An exciton in a polarizable monolayer in a magnetic field

The Rytova–Keldysh attraction with screening length r₀ = 25 is v = ∫₀^∞ e^(−t) dt/√(r² + 625t²). In excitonic units the relative motion in the continuum plane has H = −½∇² + V, with V = −v + 0.005r² for equal masses and zero pseudomomentum in a field B = 0.2. Enclose E, the lowest level with angular momentum m = 2.

Bounds are rounded outwards (lower ones down, upper ones up), and coefficients so as to lower each tangent and raise the parabola. Gaps and percentages come from the printed numbers.

On radial functions, with measure r dr, H = −½(d²/dr² + (1/r)d/dr) + 2/r² + V. Near 0, v ≈ 0.04 ln(28.07/r) + 0.0016r, and far out v ≈ 1/r − 625/r³. Since V ≥ −1/r, the Coulomb level with no nodes, n = 5/2, gives E ≥ −1²/(2·2.5²) = −2/25. V is convex in 1/r, so it lies above its tangent at r = 5, 0.3329 − 1.42/r. Hence E ≥ 0.3329 − 1.42²/(2·2.5²) ≥ 0.1715. V is concave in r², so it lies below the parabola −0.0914 + 0.005623r² that touches at r = 5.2. Its frequency is ω = √0.011246, so E ≤ −0.0914 + 3ω ≤ 0.2268.

The positive function ψ = r² (r + 92)^(920) exp(−10.016r) has
  Hψ/ψ = V − 50.160128 + 0.04/r + 9239.72/(r + 92) − 422740/(r + 92)².
Interval arithmetic shows that this exceeds 0.221 everywhere, so by Barta's theorem E does too.
Some values, each from the unrounded v:
r | r·v | V | tangent | parabola | Hψ/ψ
0.2 | 0.0396 | −0.198 | −6.77 | −0.0912 | 0.327
0.5 | 0.0809 | −0.161 | −2.51 | −0.0900 | 0.241
1 | 0.135 | −0.130 | −1.09 | −0.0858 | 0.224
3 | 0.281 | −0.0488 | −0.140 | −0.0408 | 0.224
4 | 0.334 | −0.00357 | −0.0221 | −0.00143 | 0.223
5 | 0.379 | 0.0491 | 0.0489 | 0.0492 | 0.223
8 | 0.485 | 0.259 | 0.155 | 0.268 | 0.227
10 | 0.538 | 0.446 | 0.191 | 0.471 | 0.243
30 | 0.793 | 4.47 | 0.286 | 4.97 | 1.65

Temple's E ≥ ⟨H⟩ − variance/(ρ − ⟨H⟩) needs a floor ρ under all but one level of m = 2. The tangent at r = 5.8, with n = 7/2, gives 0.4667 − 2.144²/(2·3.5²) ≥ 0.279. Counting nodes in a staircase below V gives ρ = 0.422. The trial φ = r² (1 + 0.73r)exp(−0.73r) has Hφ = r² (1.5987 − 0.1945085r)exp(−0.73r) + Vφ, so ⟨H⟩ ≈ 0.15987 − 0.07757 + 0.15200 = 0.23430, the first term being kinetic, with variance 0.005324. Subtracting 0.005324/0.1877 gives E ≥ 0.205.

Lehmann's and Ritz's bounds from r² (1 + αr)exp(−αr), with a geometric sequence of α chosen afresh in each row. The moments (uncertified) are Ritz's, and the variance is that of the mixture with the highest Temple bound. Gaps are relative to the last ⟨v⟩.
functions | first α | ratio | ⟨r⟩ | ⟨v⟩ | variance | lower | upper | gap/⟨v⟩ | seconds, given the α
1 | 0.73 | – | 5.17 | 0.0776 | 0.0053 | 0.205 | 0.235 | 0.39 | 0.004
2 | 0.88 | 1.2 | 5.12 | 0.0772 | 0.0016 | 0.2185 | 0.2261 | 0.099 | 0.009
3 | 1 | 1.2 | 5.08 | 0.0773 | 8.9e-4 | 0.2212 | 0.2244 | 0.042 | 0.007
5 | 0.6 | 1.2 | 5.09 | 0.0771 | 2.2e-4 | 0.22289 | 0.22361 | 0.0093 | 0.009
8 | 0.7 | 1.2 | 5.10 | 0.0771 | 1.9e-5 | 0.223429 | 0.223468 | 5.1e-4 | 0.01
12 | 0.6 | 1.2 | 5.10 | 0.0771 | 8.7e-7 | 0.2234604 | 0.2234635 | 4.0e-5 | 0.02
17 | 0.4 | 1.2 | 5.10 | 0.0771 | 7.3e-8 | 0.22346288 | 0.22346323 | 4.5e-6 | 0.02

So 0.22346288 ≤ E ≤ 0.22346323. Half of the variance comes from r < 5.2 with one function, and from r < 16 with 17. Relative to ⟨v⟩, the earlier lower bounds fall short of the best upper one by 394% (Coulomb), 67% (tangent) and 3.2% (Barta).

Varying B:
B | tangent | parabola | lower | upper
0.07 | 0.0271 | 0.04781 | 0.044662 | 0.044664
0.14 | 0.1037 | 0.1426 | 0.139206 | 0.139208
0.2 | 0.1715 | 0.2268 | 0.223462 | 0.223464
0.28 | 0.2677 | 0.3413 | 0.337852 | 0.337857
0.56 | 0.603 | 0.7493 | 0.745815 | 0.745828